Band bottom of a hexagonal array of quantum dots with space group P3̄m1

A particle in the infinite continuum has H = −∇²/(4π²) + V. The cell is spanned by two unit vectors 120° apart and a perpendicular one of length 0.8. With centres in fractional coordinates, V = −3 in balls of radius 0.27 centred at (1/3, 2/3, 0.2) and (2/3, 1/3, 0.8); and V = 0 elsewhere. Bound its least energy E₀.

Bounds are rounded outwards (lower ones down, upper ones up), and each term in a sum's upper bound is rounded up. Percentage widths come from the printed numbers.

The balls fill f = 2×(4π/3)×0.27³/(0.8×√3/2) ≈ 0.238007 of the cell. So ⟨V⟩ ≈ −0.71402, its variance is σ² ≈ 1.632, and −3 ≤ E₀ ≤ −0.714. Wave vectors are listed in the reciprocal basis, so exp(2πi G·r) is periodic for integers G = (h, j, l), and |G|² = (4/3)[h² + hj + j² + 1.171875l²]. The ground state is periodic, and every wave but the constant has kinetic energy t = |G|² ≥ 4/3. Temple's bound fails, since 4/3 − 3 doesn't exceed ⟨V⟩. Capping all those t at 4/3 lowers H to 4/3 + V minus 4/3 times the projector on the constant. So E is a lower bound if 4/3 + V − E is positive, with harmonic mean at least 4/3. At E = −2.117 that mean is 1/(0.238007/(4/3 − 0.883) + 0.761993/(4/3 + 2.117)) ≈ 1.3345.

The Fourier coefficients are V(G) = V f F S, where F = 3(sin x − x cos x)/x³ at x = 2π|G| × radius, and S is the mean of exp(−2πi G·r) over the centres. Let w sum |V(G)|² over a set of equivalent G, so that by Parseval the w total σ². Off the constant, H ≥ t − 3, so by the Schur complement any E below −5/3 with Σ w/(t − 3 − E) ≤ ⟨V⟩ − E is a lower bound. Try E = −2.068, with F and w calculated from unrounded values:

G | count | t | x | F | S | w | w/(t − 0.932) ≤
(1, 0, 0) | 6 | 4/3 | 1.96 | 0.665 | −0.5 | 0.33847 | 0.8434
(0, 0, 1) | 2 | 1.5625 | 2.12 | 0.617 | 0.309 | 0.03705 | 0.0588
(1, 0, 1) | 6 | 139/48 | 2.89 | 0.380 | −0.978 | 0.4221 | 0.2150
(0, 1, 1) | 6 | 139/48 | 2.89 | 0.380 | 0.669 | 0.1975 | 0.1006
(1, 1, 0) | 6 | 4 | 3.39 | 0.233 | 1 | 0.1665 | 0.0543
(2, 0, 0) | 6 | 16/3 | 3.92 | 0.105 | −0.5 | 0.00835 | 0.0019
(1, 1, 1) | 12 | 5.5625 | 4.00 | 0.087 | 0.309 | 0.00441 | 0.0010
(0, 0, 2) | 2 | 6.25 | 4.24 | 0.041 | −0.809 | 0.00110 | 0.0003

The remaining 0.45652, or 28% of σ², has t ≥ 331/48 and adds at most 0.0766. The total, 1.3519, is under ⟨V⟩ − E ≥ 1.3539, so E₀ ≥ −2.068, which beats −2.117.

In real space, cut out a ball of radius 0.33 around each dot, with a free (Neumann) wall, which can only lower the energy. These don't overlap, and H ≥ 0 between them. At E = −1.908 the radial solution sin(qr)/r has q ≈ 6.5659, no node, and u′/u ≈ −5.048 at r = 0.27. The outer solution, with decay rate 8.679 and no slope at the wall, has the lower value −5.049 there. Joined, they make a positive u with Hu ≥ Eu, so E₀ ≥ −1.908, which is better than −2.068.

Now keep all waves below t = Λ, and write [g] for a function's matrix in them. Schur's bound subtracts ([V²] − [V]²)/(Λ − 3 − E) from [V]. Capping the kinetic energy at Λ replaces [V] by [1/(Λ + V − E)]⁻¹ − Λ + E, since a positive g is at least [1/g]⁻¹. Either way, E is a lower bound if t plus that matrix has no eigenvalue below E.

waves | Λ | Ritz (upper) | Schur | capped | width/(⟨V⟩ − E₀) | time
1 | 4/3 | −0.71 | −2.56 | −2.12 | 196% | 3 ms
21 | 4 | −1.27 | −1.75 | −1.56 | 40% | 4 ms
47 | 6.90 | −1.409 | −1.519 | −1.492 | 12% | 6 ms
149 | 14.1 | −1.425 | −1.460 | −1.456 | 4.3% | 26 ms
393 | 26.9 | −1.432 | −1.445 | −1.444 | 1.7% | 0.2 s
977 | 148/3 | −1.4351 | −1.4398 | −1.4396 | 0.62% | 2.4 s

So −1.4396 ≤ E₀ ≤ −1.4351. The table's percentages take ⟨V⟩ − E₀ as 0.72108. From 149 waves on, the width falls about as Λ^−1.5. The Ritz state has kinetic energy 0.70, and 71% of its weight in the balls, which fill 24%.

Second-order perturbation theory has Σw/t ≈ 0.2539 + 0.0237 + 0.1458 + 0.0682 + 0.0416 + 0.0016 + 0.0008 + 0.0002, plus at most 0.0663. Its energy, in [−1.317, −1.249], is provably too high.

At other strengths:

V scaled by | ⟨V⟩ | capped, one wave | E₀ from 393 waves
−1 | 0.714 | 0.232 | [0.3751, 0.3796]
0.25 | −0.179 | −0.277 | [−0.2181, −0.2174]
1 | −0.714 | −2.117 | [−1.444, −1.432]
4 | −2.856 | −11.013 | [−9.581, −9.516]